Searching for the best lower bound from a fixed number of operators: 8 electrons in 7 orbitals of the molecule [CH2]=[Ga][OH]

The molecule CH₃GaO (SMILES [CH2]=[Ga][OH]). Its heavy atoms lie in the xy plane. Bond lengths in Å: C–Ga 1.98. We keep 8 electrons in 7 localized RHF/def2-SVP orbitals, and freeze the other 40. Filled in the mean field: 1 = σ(C–Ga), 2 = p(O), 3 = pz(O), 4 = sp(C) − sp(Ga). Empty: 5 = pz(Ga), 6 = sp(Ga), 7 = σ*(C–Ga).

Let a_p and b_p remove an up and a down electron from orbital p, and E_pq = a_p†a_q + b_p†b_q. Then H = Σ h_pq E_pq + ½ Σ (pq|rs) (E_pq E_rs − δ_qr E_ps) is defined by these rounded integrals, with h_pq = h_qp and (pq|rs) = (qp|rs) = (rs|pq). Any others are set to zero. That can drop small repulsion integrals, apart from their mean field, which we add to h. With that and the rounding, this H is only a model of the active space. Energies are in millihartree.
h11 = −2536, h22 = −3190, h33 = −3180, h44 = −2100, h55 = −1970, h66 = −2032, h77 = −2006, h12 = −3, h14 = 20, h16 = −24, h17 = −121, h24 = −1, h26 = 196, h27 = 25, h35 = 257, h46 = 71, h47 = −56, h67 = 132
(11|11) = 496, (11|22) = 191, (11|33) = 191, (11|44) = 384, (11|55) = 287, (11|66) = 297, (11|77) = 448, (22|22) = 711, (22|33) = 639, (22|44) = 165, (22|55) = 274, (22|66) = 312, (22|77) = 185, (33|33) = 704, (33|44) = 165, (33|55) = 285, (33|66) = 305, (33|77) = 185, (44|44) = 417, (44|55) = 239, (44|66) = 250, (44|77) = 404, (55|55) = 316, (55|66) = 282, (55|77) = 265, (66|66) = 327, (66|77) = 273, (77|77) = 492
(14|14) = 63, (15|15) = 26, (16|16) = 30, (17|17) = 83, (23|23) = 34, (25|25) = 3, (26|26) = 29, (35|35) = 38, (36|36) = 8, (45|45) = 17, (46|46) = 32, (47|47) = 58, (56|56) = 19, (57|57) = 23, (67|67) = 21
(11|12) = 4, (11|14) = 26, (11|16) = −22, (11|17) = 77, (11|24) = −5, (11|26) = 16, (11|35) = 17, (11|46) = −27, (11|47) = 6, (11|67) = −15, (22|12) = −5, (22|14) = −24, (22|16) = 24, (22|17) = −22, (22|26) = −92, (22|27) = −11, (22|35) = −101, (22|46) = 4, (22|47) = 30, (22|67) = −23, (33|12) = −4, (33|14) = −24, (33|16) = 24, (33|17) = −22, (33|26) = −78, (33|27) = −10, (33|35) = −115, (33|46) = 3, (33|47) = 30, (33|67) = −23, (44|14) = 50, (44|16) = −43, (44|17) = 52, (44|24) = −6, (44|26) = 11, (44|27) = 5, (44|35) = 13, (44|46) = −39, (44|47) = −41, (44|67) = 14, (55|14) = −32, (55|16) = 12, (55|17) = −23, (55|35) = 6, (55|46) = 8, (55|47) = 37, (55|67) = −10, (66|12) = 4, (66|14) = −15, (66|16) = 23, (66|17) = −14, (66|35) = −6, (66|47) = 25, (66|67) = −21, (77|14) = 23, (77|16) = −36, (77|17) = 100, (77|24) = −6, (77|26) = 12, (77|27) = 5, (77|35) = 14, (77|46) = −31, (77|47) = −35, (77|67) = 4
(12|16) = 4, (12|67) = −3, (13|15) = 4, (13|45) = −3, (13|56) = 3, (13|57) = −4, (14|16) = −9, (14|17) = 34, (14|24) = −5, (14|46) = −38, (14|47) = −29, (14|67) = −9, (15|34) = −3, (15|36) = 4, (15|37) = −3, (15|45) = −18, (15|56) = 10, (15|57) = −23, (16|17) = −22, (16|27) = −3, (16|47) = 5, (16|67) = −18, (17|24) = −4, (17|46) = −23, (17|47) = −25, (23|25) = −8, (23|36) = −6, (23|56) = 5, (24|46) = 5, (24|47) = 5, (25|36) = 3, (26|35) = 24, (27|67) = 3, (34|45) = 3, (34|57) = 3, (35|67) = 3, (36|56) = 4, (36|57) = −3, (37|57) = 3, (45|56) = −3, (45|57) = 18, (46|47) = 28, (46|67) = 11, (47|67) = −3, (56|57) = −8

E₀ is the lowest energy of this finite-basis H for 8 electrons with total spin 0. ⟨H⟩ is linear in the moments γ_pq = ⟨E_pq⟩ and Γ(pq|rs) = ⟨E_pq E_rs⟩ − δ_qr γ_ps, the spin-free one- and two-electron reduced density matrices (RDMs). As H is real, we can take the state to be real, with γ_pq = γ_qp and Γ(pq|rs) = Γ(rs|pq) = Γ(qp|sr). Minimizing ⟨H⟩ over all values of the moments that meet a chosen set of necessary conditions is a semidefinite program, and gives a lower bound (the variational 2-RDM method, or bootstrap).

Our operators are the excitations E_pq, the triplet excitations M_pq = √6 b_p†a_q, the singlet pairs S_pq = b_q a_p + b_p a_q, the triplet pairs T_pq = √6 a_q a_p, the hole pairs S† and T†, and c_p = √2 a_p and c†. The square roots only clear fractions. Averaging a state over all directions of its spin leaves γ and Γ unchanged, so we always do so, for trial states too. Then γ and Γ determine the averages of our operators' products. Normal ordering gives
⟨E_pq†E_rs⟩ = δ_pr γ_qs + Γ(qp|rs)
⟨S_pq†S_rs⟩ = Γ(pr|qs) + Γ(ps|qr)
⟨T_pq†T_rs⟩ = Γ(pr|qs) − Γ(ps|qr)

The N-representability conditions that we impose are:
- Sum rules, two for the number of electrons and one for the total spin: Σ γ_pp = 8, Σ_r Γ(pq|rr) = 7γ_pq and Σ_r Γ(pr|rq) = −2γ_pq.
- Box bounds: 0 ≤ γ_pp ≤ 2, 0 ≤ Γ(pp|qq) ≤ 4, and any other γ is within ±1 and Γ within ±2.
- ⟨A†A⟩ ≥ 0 for each single operator A above.
- The square O†O has ⟨O†O⟩ ≥ 0 for every real combination O of the operators in a chosen basis, so that their moment matrix ⟨A†B⟩ is positive semidefinite. It has a block for each type of operator, and the constant 1 counts as type E. Complete blocks give the P (S, T), Q (S†, T†) and G (E, M) conditions.

This H is small enough to diagonalize, so we do that first. To make a trial state, we take the main kets of the exact lowest state, and optimize and round their amplitudes. This trial state, which we don't normalize, gives an upper bound. In its kets, pq creates the singlet pair a_p†b_q† + a_q†b_p†, and pp creates a_p†b_p†.
ψ = 200|11 22 33 44⟩ − 15|11 22 33 77⟩ − 14|22 33 44 77⟩ − 9|11 22 33 67⟩ − 7|11 22 33 66⟩ − 6|11 22 44 55⟩ + 6|17 22 33 46⟩ + 5|11 22 33 46⟩ − 5|11 22 33 55⟩ − 5|11 33 44 66⟩ − 5|14 22 33 55⟩ − 5|22 33 44 55⟩ − 5|22 33 44 66⟩ + 5|22 33 44 67⟩ − 4|11 22 33 47⟩ − 4|11 26 35 44⟩ − 4|14 22 33 77⟩ + 2|11 22 35 44⟩ + 2|11 26 33 44⟩ + 2|16 22 33 44⟩ + 2|22 33 66 77⟩ + |11 26 44 55⟩ + |11 35 44 66⟩ − |15 22 36 44⟩
Its energy is U ≈ −12962.778, and its correlation energy, counted from its first ket, is 25. The orbitals hold 1.98, 2.00, 2.00, 1.97, 0.01, 0.02 and 0.03 electrons, each rounded separately. By the gap we mean U minus the lower bound, and by a gain or loss a rise or fall of the lower bound. We also solve with complete blocks beforehand, and use that bound and E₀ to judge our progress and decide when to stop.

We start with the operators that act only within orbitals {1, 3, 4, 5, 6, 7} or {2}:
Complete blocks: c, c†
Block E: all but E12, E21, E23, E24, E25, E26, E27, E32, E42, E52, E62 and E72
Block M: all but M12, M21, M23, M24, M25, M26, M27, M32, M42, M52, M62 and M72
Block S: all but S12, S23, S24, S25, S26 and S27
Block S†: all but S12†, S23†, S24†, S25†, S26† and S27†
Block T: all but T12, T23, T24, T25, T26 and T27
Block T†: all but T12†, T23†, T24†, T25†, T26† and T27†
The bound is then −14779.

We may add 6 operators, and want the smallest gap. We first choose them greedily. At each step we look for single operators or small groups that would rule out the current minimizer, and shortlist them, mainly by cheap estimates that use ψ. We try each candidate by solving again, and keep the one that raises the bound most per operator. Those that we show or work through are picked afterwards: the winner, and a sample that favours large gains and violations. Choices are made before rounding, and ties or very near ties are broken arbitrarily. Gains, losses and computed bounds follow from the rounded gaps, so a very small gain or loss shows as zero. Moments, matrix entries, weights and other diagnostics are each rounded from unrounded values, so they can disagree in the last digits, or show as zero when small. Numbers are computed in floating point unless they are called proved. Proved bounds are rounded outwards, and the windows between them come from the printed numbers, as do percentages. By the minimizer we mean the optimal moments, taken near their analytic centre if they aren't unique.

In tables, O combines the new operators, and perhaps some already in the basis, so that its square has a negative average at the minimizer.

Steps 1 to 4, showing only what we keep:
step | gap | add | O | ⟨O†O⟩ | in ψ | gain
1 | 1816 | E26 | E26 + 0.7 E11 − 0.7 E33 | −5.4 | 0.02 | 1173
2 | 643 | E42 | E42 + 0.8 E47 − 0.7 E14 | −6.5 | 0.05 | 207
3 | 436 | E27 | E27 − 0.7 E16 + 0.7 E67 | −5.6 | 0.02 | 181
4 | 255.2 | E12 | E12 + 0.7 E16 − 0.7 E76 | −5.6 | 0.03 | 123.0

The dual solution is a certificate: it writes ⟨H⟩ as the bound plus nonnegative terms, such as weighted squares. A term's slack is its value in ψ, so the slacks add up to the gap and show where the bound, or ψ, falls short. In a tight certificate, an operator's square can therefore have a large weight only if the operator nearly annihilates ψ. A certificate's split into squares isn't unique, so squares that we quote in different places can come from different splits.

Step 5. The gap is 132.2. We try 24 candidates, and show 13.
Slack in each block or other part of the certificate, leaving out any that rounds to zero: box bounds 112, E 14, M 2, S 1, S† 2, T† 1.
(a) The minimizer has Γ(23|56) = −2 (0.00 in ψ; coefficient 10 in ⟨H⟩, counting every term with this moment), Γ(22|55) = 0.05, Γ(25|52) = −0.03, Γ(26|53) = 0.02, Γ(33|66) = 0.09 and Γ(36|63) = −0.04. For O = T25 + T36,
⟨O†O⟩ = [Γ(22|55) − Γ(25|52)] + [Γ(33|66) − Γ(36|63)] + 2[Γ(23|56) − Γ(26|53)] = 0.08 + 0.13 − 4.04 = −3.83, against 0.06 in ψ.
Adding T25 would constrain Γ(25|56) and Γ(23|56), whose box-bound terms have slack 21 + 20 = 41. It gains 42.4.
(b) The minimizer has Γ(23|65) = −2 (0.00 in ψ; coefficient 10 in ⟨H⟩), Γ(25|63) = −2 (0.00 in ψ; coefficient 6 in ⟨H⟩), Γ(22|66) = 0.06, Γ(26|62) = 0.01, Γ(33|55) = 0.06 and Γ(35|53) = −0.03. For O = S26 + S35,
⟨O†O⟩ = [Γ(22|66) + Γ(26|62)] + [Γ(33|55) + Γ(35|53)] + 2[Γ(23|65) + Γ(25|63)] = 0.07 + 0.03 − 8.00 = −7.90, against 0.03 in ψ.
Adding S26 would constrain Γ(23|63), Γ(23|65) and Γ(25|63), whose box-bound terms have slack 24 + 20 + 12 = 56. It gains 46.9.
(c) The minimizer has γ22 = 1.97, γ55 = 0.04, Γ(23|32) = −1.96 and Γ(56|65) = −0.02. For O = E32 + E65,
⟨O†O⟩ = [γ22 + Γ(23|32)] + [γ55 + Γ(56|65)] + 2Γ(23|65) = 0.01 + 0.02 − 4.00 = −3.97, against 0.01 in ψ.
Adding E32 would constrain Γ(23|63), Γ(23|65), Γ(23|56) and Γ(23|36), whose box-bound terms have slack 24 + 20 + 20 + 3 = 67. It gains 85.6.
Gains from other candidates: E24 → 4.0; E25 → 46.8; M21 → 2.1; M23 → 70.2; M25 → 66.2; M32 → 83.4; M52 → 33.9; S23 → 32.1; S25 → 43.9; S26† → 50.4.
We keep E32, which moves an electron from p(O) to pz(O). Since E32 puts an electron into the nearly full pz(O), it nearly annihilates ψ, and its square averages to only 0.0029 there. The new certificate has E32 in the square of E32 − 0.1 E36 − 0.1 E63 + 0.08 E56 + …, with weight 62, and its cross terms with E32 supply all of the coefficient −12 of Γ(23|36) in ⟨H⟩.

Step 6. The gap is 46.6. We try 24 candidates, and show 10.
Slack by part: box bounds 24.2, single operators 0.3, E 16.1, M 1.9, S 0.8, S† 2.3, T 0.2, T† 0.5, c† 0.3.
Terms with most slack, taking at most one from each block: 6.0(2 + Γ(25|36)) has 12; 6.0(2 + Γ(25|63)) has 12.
The off-diagonal moments that lower the minimizer's energy most, relative to ψ, are Γ(22|35) = 0.18 (0.04 in ψ; coefficient −202 in ⟨H⟩), γ26 = −0.05 (0.02 in ψ; coefficient 392 in ⟨H⟩), Γ(33|35) = 0.09 (0.02 in ψ; coefficient −230 in ⟨H⟩) and Γ(25|36) = −2 (0.04 in ψ; coefficient 6 in ⟨H⟩).
The minimizer has Γ(25|63) = −2 (0.00 in ψ; coefficient 6 in ⟨H⟩), γ55 = 0.05, γ66 = 0.05, Γ(25|52) = −0.04 and Γ(36|63) = −0.04. For O = E25 + E36,
⟨O†O⟩ = [γ55 + Γ(25|52)] + [γ66 + Γ(36|63)] + 2Γ(25|63) = 0.01 + 0.01 − 4.00 = −3.98, against less than 0.01 in ψ.
Adding E25 would constrain Γ(25|36) and Γ(25|63), whose box-bound terms have slack 12.2 + 12.0 = 24.2. It gains 25.4.
Other candidates:
add | O | ⟨O†O⟩ | in ψ | gain
E21 | E16 + E21 | −0.37 | 0.009 | 1.9
M23 | M23 − M56 | −7.8 | 0.06 | 13.8
M25 | M25 − M36 | −3.9 | 0.01 | 25.7
M26 | M26 − 0.5 M53 | −2.8 | 1.5 | 14.7
M32 | M32 − M65 | −7.9 | 0.03 | 12.4
M62 | M35 − 0.5 M62 | −2.8 | 1.5 | 12.5
S25† | S25† + 0.9 S45† | −0.22 | 0.025 | 1.5
S26† | S26† + S35† | −3.9 | 0.01 | 16.3
T26† | T26† − T35† | −4.0 | <0.01 | 13.6
We keep M25, which moves an electron from pz(Ga) to p(O) and flips its spin. Since M25 puts an electron into the nearly full p(O), it nearly annihilates ψ, and its square averages to only 0.0026 there. The new certificate has M25 in the square of M25 − 0.25 M65 − 0.1 M45 − 0.08 M63 + …, with weight 38, and its cross terms with M25 supply all of the coefficient 6 of Γ(25|36) in ⟨H⟩.

With 6 operators added, the bound is −12983.68 and the gap is 20.90.

Later choices can make earlier ones redundant, so we next try swaps. We take out each of the added operators in turn, try up to 20 likely others in its place, and list the best of them. For up to seven rounds we make the best swap, unless it gains very little. After the first round, a table may show only the best swap and a random sample of the others.

Swap 1. The gap is 20.90.
Slack by part: single operators 0.3, E 13.5, M 2.7, S 0.9, S† 2.8, T 0.3, T† 0.3, c† 0.1.
Terms with most slack: the square of E42 − 0.81 E17 + 0.72 E46 + 0.6 E47 + … with weight 30 has 3.8; the square of S14† − 0.58 S22† − 0.57 S11† − 0.49 S33† + … with weight 46 has 1.1.
take out | gap without it | put in | gap then
E12 | 129.9 | E21 | 20.81
E26 | 1159 | M26 | 157.6
E27 | 192.8 | M27 | 25.93
E32 | 66.0 | E23 | 19.25
E42 | 178.5 | E24 | 20.12
M25 | 46.6 | E25 | 21.23
Without E32, the minimizer has Γ(23|63) = 2 (0.00 in ψ; coefficient −12 in ⟨H⟩), γ33 = 1.99, γ66 = 0.05, Γ(23|32) = −1.96 and Γ(36|63) = −0.04. For O = E23 − E36,
⟨O†O⟩ = [γ33 + Γ(23|32)] + [γ66 + Γ(36|63)] − 2Γ(23|63) = 0.03 + 0.01 − 4.00 = −3.96, against less than 0.01 in ψ.
We swap E32 for E23.

Swap 2. The gap is 19.25.
take out | gap without it | put in | gap then
E12 | 133.4 | E21 | 21.93
E23 | 66.0 | M32 | 20.62
E26 | 1158 | E62 | 174.0
E27 | 196.4 | M27 | 28.29
E42 | 184.0 | E24 | 21.32
M25 | 47.5 | E25 | 20.45
These swaps would gain very little, if anything, so we stop.

A greedy search favours the blocks that it has already opened. So for each block that lacks more than 7 operators at the start, we also try filling it first, and using the others only once it stops gaining. In both stages we undo any last steps that gain little per operator. These are the operators picked, with the gap after each:
Block E first: E26 → 643; E42 → 436; E27 → 255.2; E12 → 132.2; E32 → 46.6; E25 → 21.23.
Block M first: M26 → 1203; M32 → 604; M27 → 428; M12 → 298.3; M42 → 130.9; M25 → 47.7.
We also try a beam search, with a tighter shortlist. It extends each basis by only its most promising candidates, and keeps the best four such bases of each size, counting those with equal gaps as one. It picks these, with the gap after each: E26 → 643; E42 → 436; E27 → 255.2; E12 → 132.2; E23 → 47.5; M25 → 19.25.

We can also work downwards, by completing blocks and then repeatedly dropping the new operators that the certificate needs least, until few enough are left:
blocks completed | new operators | gap with them all | left after pruning | gap
E | 12 | 10.62 | E24, E25, E26, E27, E32, E62 | 122.8
all | 48 | 5.73 | E27, S23†, S25†, S26†, T23†, T25† | 260.3
We also try completing block M, but even that doesn't beat the greedy choice, so we don't prune it.

The best choice that we kept is E12, E23, E26, E27, E42 and M25, with a gap of 19.25 against the greedy 20.90. It has 5 operators in common with the greedy choice.

Completing every block, which gives all of P, Q and G, would leave a gap of 5.73. Adding the T1 and T2 conditions as well, ⟨O†O + OO†⟩ ≥ 0 for every cubic O, would leave 0.856.

The sum-of-squares certificate for the conditions that we chose, rounded to rational numbers and verified in exact arithmetic, proves E₀ ≥ −12982.03. These are some of its main squares:
weight | operator | slack
303 | E77 + 0.94 E11 + 0.86 E44 − 3.73 + … | 2.6
109 | E26 + 0.4 E66 − 0.33 E17 − 0.45 + … | 2.2
82 | E17 − 0.42 E55 − 0.41 E47 + 1.24 + … | 0.9
52 | S11† + 0.5 S44† + 0.28 S17† − 0.15 S46† + … | 0.5
37 | E47 + 0.77 E46 − 0.56 E16 − 0.2 E14 + … | 0.2
26 | S44† − 0.87 S47† − 0.69 S17† − 0.13 S46† + … | 0.2

With the trial state, we have proved −12982.03 ≤ E₀ ≤ −12962.77, a window of 19.26, or 77% of ψ's correlation energy. Our earlier diagonalization gave E₀ ≈ −12963.56, so the lower bound is off by 18.47 and the upper by 0.79.